Two-electron density-matrix bounds for HBeBH₂, (6e, 9o)

The model geometry is planar C2v, with these bond lengths in Å: Be–B 1.89; Be–H1 1.35; B–H2, B–H3 1.21. Angles: B–Be–H1 180°, H2–B–Be 123°. H is the Coulomb Hamiltonian of 6 electrons in the 9 natural orbitals of a ¹A₁ CASSCF/cc-pVDZ solution, with 3 inner orbitals (3 a₁) kept full. This finite model is defined by its integrals in double precision, and its lower bounds say nothing about the continuum.

Orbitals (C2v labels; main atomic weights; outer means beyond the valence shells):
1 (a₁): σ(B–H); H2/H3 1s 50%, B 2s 34%
2 (b₂): σ(B–H); B 2p 51%, H2/H3 1s 49%
3 (a₁): σ(Be–B); B 2p 49%, B 2s 22%
4 (b₁): π(Be–B); B 2p 67%, Be 2p 15%, non-valence 18%
5 (b₂): σ*(B–H); H2/H3 1s 50%, B 2p 46%
6 (a₁): σ*(B–H); H2/H3 1s 49%, B 2s 29%
7 (a₁): σ*(Be–B); Be 2s 37%, Be 2p 26%, B 2p 15%
8 (b₂): outer
9 (b₁): partly outer

The determinant Φ with occupations |222000000⟩ lies at −41.0003 hartree. E is H's lowest singlet eigenvalue, in millihartree (mEh) from there, and −E will be called the correlation energy. How closely does each positivity condition bound E, and what does it forbid?

Energy bounds are rounded outwards (lower ones down, upper ones up). The gaps and percentages that follow come from the printed numbers, and are rounded down where marked ≥.

⟨H⟩ is linear in the one- and two-electron density matrices (the moments), so its minimum under conditions that every state obeys is a lower bound, here certified in interval arithmetic. The minimizing moments are called the optimum. With annihilators a, occupations n = a†a and their total N, ⟨B†B⟩ ≥ 0 for any linear combination B of monomials aa (D), a†a† (Q) or a†a (G). For aaa (T1) or a†aa (T2), the three-electron terms cancel in ⟨B†B + BB†⟩ ≥ 0. The moments are spin-invariant, and obey the sum rules ⟨X(N − 6)⟩ = ⟨XS_z⟩ = 0 for X = 1 or a†a. So the 6 electrons form 6 singlet and 9 triplet pairs, and the 12 holes 21 and 45. The 534 distinct moments fill blocks of these sizes.
operators | A₁ | A₂ | B₁ | B₂
D, Q, spin 0 | 19 | 6 | 8 | 12
D, Q, spin 1 | 10 | 6 | 8 | 12
G, spin 0 | 29 | 12 | 16 | 24
G, spin 1 | 29 | 12 | 16 | 24
T1, spin 1/2 | 72 | 48 | 52 | 68
T1, spin 3/2 | 20 | 24 | 18 | 22
T2, spin 1/2 | 220 | 144 | 158 | 207
T2, spin 3/2 | 92 | 72 | 70 | 90

H couples Φ by V = 81 mEh to a function with occupations |220200000⟩ that lies Δ = 549 above it, so those two alone reach about Δ/2 − √(V² + Δ²/4) = −12. Full CI (684 ¹A₁ functions) gives a state Ψ with the leading weights |222000000⟩ 0.949, |220200000⟩ 0.014, |220000200⟩ 0.0055, |112011000⟩ 0.0055, |202020000⟩ 0.0039, |022002000⟩ 0.0029 and occupations 1.975, 1.975, 1.946, 0.033, 0.022, 0.020, 0.015, 0.008, 0.006. Ψ proves E ≤ −68.050 and is numerically exact, so a lower bound's gap to that is its own slack. Among cheaper upper bounds, CISD (62 functions) gives −65.7, CISDT (210 functions) gives −66.10 and CISDTQ (467 functions) gives −68.026.

In the ladder, Pauli caps each spin orbital at one electron. An eigenvalue is the least value of a condition's mean square over B with coefficients of norm 1, and the last column has those below −10⁻⁵ of the next two conditions, at each optimum.
conditions | E ≥ | gap | gap over −E | seconds | eigenvalues
D | −1605 | 1536.95 | 2259% | 0.2 | Q −1.9, G −5.8
D+Pauli | −1190 | 1121.95 | 1649% | 0.2 | Q −0.98, G −2.6
DQ | −246.9 | 178.85 | 263% | 0.2 | G −0.49, T1 −0.13
DG | −84.24 | 16.19 | 24% | 0.3 | Q −0.022, T1 −0.023
DQG | −81.62 | 13.57 | 20% | 0.3 | T1 −0.0084, T2 −0.011
DQG+T1 | −76.69 | 8.64 | 13% | 0.7 | T2 −0.0047
DQG+T2 | −68.330 | 0.280 | 0.41% | 5.2 | T1 −0.00005
DQG+T1+T2 | −68.326 | 0.276 | 0.41% | 4.9 | –

D alone lets orbital 2 [σ(B–H)] hold 2.87 electrons, and Pauli closes 27% of the D gap.

The D+Pauli optimum violates Q, for example on orbitals 1, 2 [σ(B–H)]. Take B₁ = a†₂↑a†₂↓ and B₂ = a†₁↑a†₁↓.
rounded mean of | Ψ | D+Pauli
B₁†B₁ = (1−n₂↑)(1−n₂↓) = 1 − n₂↑ − n₂↓ + n₂↑n₂↓ | 0.007 | 0.337
B₂†B₂ = (1−n₁↑)(1−n₁↓) = 1 − n₁↑ − n₁↓ + n₁↑n₁↓ | 0.007 | −0.048
B₁†B₂ = a₂↓a₂↑a†₁↑a†₁↓ = a†₁↑a†₁↓a₂↓a₂↑ | 0.005 | −1.068
The last column's −0.048 for B₂ is already impossible, and the cross term makes it worse. For B = B₁ + B₂, ⟨B†B⟩ = 0.337 − 0.048 − 2×1.068 = −1.847, against 0.024 in Ψ. In all, Q closes 84% of the D+Pauli gap. Imposing this 2×2 block alone gives E ≥ −986, or 22% of the gain from Q. All of Q on these 2 orbitals gives E ≥ −735, or 48% of that gain.

The DQ optimum violates G, for example on orbitals 1 [σ(B–H)] and 3 [σ(Be–B)]. For B = a†₁↑a₃↓, B†B = (1−n₁↑)n₃↓ = n₃↓ − n₁↑n₃↓ has the mean 0.011 in Ψ, but −0.046 in that optimum. In all, G closes 92% of the DQ gap. Imposing this inequality alone gives E ≥ −244.6, or 1.4% of the gain from G. All of G on these 2 orbitals gives E ≥ −238.9, or 4.8% of that gain.

The DG optimum violates Q, for example on orbitals 2 [σ(B–H)], 3 [σ(Be–B)], 4 [π(Be–B)] and 5 [σ*(B–H)]. Take B₁ = a†₅↑a†₅↓, B₂ = a†₄↑a†₄↓, B₃ = a†₃↑a†₃↓ and B₄ = a†₂↑a†₂↓.
rounded mean of | Ψ | DG
B₁†B₁ = (1−n₅↑)(1−n₅↓) = 1 − n₅↑ − n₅↓ + n₅↑n₅↓ | 0.984 | 0.982
B₂†B₂ = (1−n₄↑)(1−n₄↓) = 1 − n₄↑ − n₄↓ + n₄↑n₄↓ | 0.982 | 0.975
B₃†B₃ = (1−n₃↑)(1−n₃↓) = 1 − n₃↑ − n₃↓ + n₃↑n₃↓ | 0.024 | 0.023
B₄†B₄ = (1−n₂↑)(1−n₂↓) = 1 − n₂↑ − n₂↓ + n₂↑n₂↓ | 0.007 | 0.009
B₁†B₂ = a₅↓a₅↑a†₄↑a†₄↓ = a†₄↑a†₄↓a₅↓a₅↑ | 0.005 | 0.013
B₁†B₃ = a₅↓a₅↑a†₃↑a†₃↓ = a†₃↑a†₃↓a₅↓a₅↑ | −0.038 | −0.068
B₁†B₄ = a₅↓a₅↑a†₂↑a†₂↓ = a†₂↑a†₂↓a₅↓a₅↑ | −0.063 | −0.074
B₂†B₃ = a₄↓a₄↑a†₃↑a†₃↓ = a†₃↑a†₃↓a₄↓a₄↑ | −0.117 | −0.120
B₂†B₄ = a₄↓a₄↑a†₂↑a†₂↓ = a†₂↑a†₂↓a₄↓a₄↑ | −0.007 | −0.034
B₃†B₄ = a₃↓a₃↑a†₂↑a†₂↓ = a†₂↑a†₂↓a₃↓a₃↑ | 0.004 | −0.002
For B = B₁ + B₂ + 5B₃ + 5B₄, the last column gives ⟨B†B⟩ = 0.982 + 0.975 + 25×0.023 + 25×0.009 + 2×0.013 − 10×0.068 − 10×0.074 − 10×0.120 − 10×0.034 − 50×0.002 = −0.277, against 0.701 in Ψ. In all, Q closes 16% of the DG gap. Imposing this 4×4 block alone gives E ≥ −84.12, or 4.6% of the gain from Q. All of Q on these 4 orbitals gives E ≥ −84.12, or 4.6% of that gain.

The DQG optimum violates T1, for example on orbitals 1, 2 [σ(B–H)], 3 [σ(Be–B)], 5 [σ*(B–H)] and 8 [outer]. Take B₁ = a₅↑a₂↑a₁↑, B₂ = a₈↑a₃↑a₂↑ and B₃ = a₅↑a₃↑a₂↑ (braces are anticommutators).
rounded mean of | Ψ | DQG
{B₁†, B₁} = n₁↑n₂↑n₅↑ + (1−n₁↑)(1−n₂↑)(1−n₅↑) = 1 − n₁↑ − n₂↑ − n₅↑ + n₁↑n₂↑ + n₁↑n₅↑ + n₂↑n₅↑ | 0.0030 | 0.0057
{B₂†, B₂} = n₂↑n₃↑n₈↑ + (1−n₂↑)(1−n₃↑)(1−n₈↑) | 0.0006 | 0.0050
{B₃†, B₃} = n₂↑n₃↑n₅↑ + (1−n₂↑)(1−n₃↑)(1−n₅↑) | 0.0026 | 0.0012
{B₁†, B₂} = −[n₂↑ + (1−n₂↑)]a†₁↑a†₅↑a₈↑a₃↑ = −a†₁↑a†₅↑a₈↑a₃↑ | −0.0004 | −0.0015
{B₁†, B₃} = −[n₂↑n₅↑ − (1−n₂↑)(1−n₅↑)]a†₁↑a₃↑ = (1 − n₂↑ − n₅↑)a†₁↑a₃↑ | 0.0005 | 0.0027
{B₂†, B₃} = [n₂↑n₃↑ − (1−n₂↑)(1−n₃↑)]a†₈↑a₅↑ = −(1 − n₂↑ − n₃↑)a†₈↑a₅↑ | 0.0002 | 0.0027
For B = B₁ + B₂ − 2B₃, the last column gives ⟨B†B + BB†⟩ = 0.0057 + 0.0050 + 4×0.0012 − 2×0.0015 − 4×0.0027 − 4×0.0027 = −0.0091, against 0.0104 in Ψ. In all, T1 closes 36% of the DQG gap. Imposing this 3×3 block alone gives E ≥ −81.55, or 1.4% of the gain from T1. All of T1 on these 5 orbitals gives E ≥ −81.49, or 2.6% of that gain.

The DQG optimum violates T2, for example on orbitals 1, 2 [σ(B–H)] and 3 [σ(Be–B)]. Take B₁ = a†₁↓a₃↑a₂↑ and B₂ = a†₁↓a₂↑a₁↑.
rounded mean of | Ψ | DQG
{B₁†, B₁} = (1−n₁↓)n₂↑n₃↑ + n₁↓(1−n₂↑)(1−n₃↑) = n₁↓ − n₁↓n₂↑ − n₁↓n₃↑ + n₂↑n₃↑ | 0.0083 | 0.0059
{B₂†, B₂} = n₁↑(1−n₁↓)n₂↑ + (1−n₁↑)n₁↓(1−n₂↑) | 0.0022 | 0.0005
{B₁†, B₂} = −[(1−n₁↓)n₂↑ − n₁↓(1−n₂↑)]a†₃↑a₁↑ = (n₁↓ − n₂↑)a†₃↑a₁↑ | 0.0004 | 0.0037
In the last column the cross term's size exceeds the Cauchy–Schwarz limit √(0.0059×0.0005) = 0.0017. For B = B₁ − 2B₂, ⟨B†B + BB†⟩ = 0.0059 + 4×0.0005 − 4×0.0037 = −0.0069, against 0.0155 in Ψ. In all, T2 closes 98% of the DQG gap. Imposing this 2×2 block alone gives E ≥ −81.57, or 0.4% of the gain from T2. All of T2 on these 3 orbitals gives E ≥ −81.34, or 2.1% of that gain.

The DQG+T1 optimum violates T2, for example on orbitals 1, 2 [σ(B–H)] and 3 [σ(Be–B)]. Take B₁ = a†₂↓a₃↑a₁↑, B₂ = a†₁↓a₃↑a₂↑ and B₃ = a†₃↓a₃↑a₂↑.
rounded mean of | Ψ | DQG+T1
{B₁†, B₁} = n₁↑(1−n₂↓)n₃↑ + (1−n₁↑)n₂↓(1−n₃↑) = n₂↓ − n₁↑n₂↓ + n₁↑n₃↑ − n₂↓n₃↑ | 0.0083 | 0.0067
{B₂†, B₂} = (1−n₁↓)n₂↑n₃↑ + n₁↓(1−n₂↑)(1−n₃↑) | 0.0083 | 0.0059
{B₃†, B₃} = n₂↑n₃↑(1−n₃↓) + (1−n₂↑)(1−n₃↑)n₃↓ | 0.0024 | 0.0015
{B₁†, B₂} = −[n₃↑ + (1−n₃↑)]a†₁↑a†₁↓a₂↓a₂↑ = −a†₁↑a†₁↓a₂↓a₂↑ | −0.0053 | −0.0059
{B₁†, B₃} = −[n₃↑ + (1−n₃↑)]a†₁↑a†₃↓a₂↓a₂↑ = −a†₁↑a†₃↓a₂↓a₂↑ | −0.0006 | −0.0002
{B₂†, B₃} = −[n₂↑n₃↑ − (1−n₂↑)(1−n₃↑)]a†₃↓a₁↓ = (1 − n₂↑ − n₃↑)a†₃↓a₁↓ | 0.0008 | 0.0030
For B = B₁ + B₂ − B₃, the last column gives ⟨B†B + BB†⟩ = 0.0067 + 0.0059 + 0.0015 − 2×0.0059 + 2×0.0002 − 2×0.0030 = −0.0033, against 0.0080 in Ψ. In all, T2 closes 97% of the DQG+T1 gap. Imposing this 3×3 block alone gives E ≥ −76.61, or 1.0% of the gain from T2. All of T2 on these 3 orbitals gives E ≥ −76.53, or 1.9% of that gain.

The optima's moments, here and above, are uncertified. In this selection, n with no arrow counts both spins, and S is an orbital's spin.
rounded mean of | Ψ | DQG+T1+T2 | DQG+T1 | DQG | DQ
n₁ | 1.975 | 1.975 | 1.970 | 1.969 | 1.884
n₂ | 1.975 | 1.974 | 1.966 | 1.963 | 1.805
n₃ | 1.946 | 1.946 | 1.936 | 1.935 | 1.792
n₄ | 0.033 | 0.033 | 0.042 | 0.039 | 0.136
n₅ | 0.022 | 0.022 | 0.025 | 0.029 | 0.070
n₆ | 0.020 | 0.020 | 0.022 | 0.025 | 0.087
n₇ | 0.015 | 0.015 | 0.018 | 0.019 | 0.078
n₈ | 0.008 | 0.008 | 0.011 | 0.012 | 0.073
n₉ | 0.006 | 0.007 | 0.010 | 0.010 | 0.073
a†₄↑a†₄↓a₃↓a₃↑ | −0.117 | −0.117 | −0.117 | −0.114 | −0.104
a†₇↑a†₇↓a₃↓a₃↑ | −0.074 | −0.074 | −0.081 | −0.084 | −0.164
a†₅↑a†₅↓a₂↓a₂↑ | −0.063 | −0.063 | −0.072 | −0.072 | −0.153
S₁·S₂ | −0.005 | −0.005 | −0.003 | −0.003 | 0.030
S₅·S₆ | −0.005 | −0.005 | −0.004 | −0.005 | −0.016

So −68.326 ≤ E ≤ −68.050. CISD provably holds at least 65.7/81.62 ≥ 80.4% of the correlation energy by DQG, and 65.7/68.326 ≥ 96.1% by DQG+T1+T2.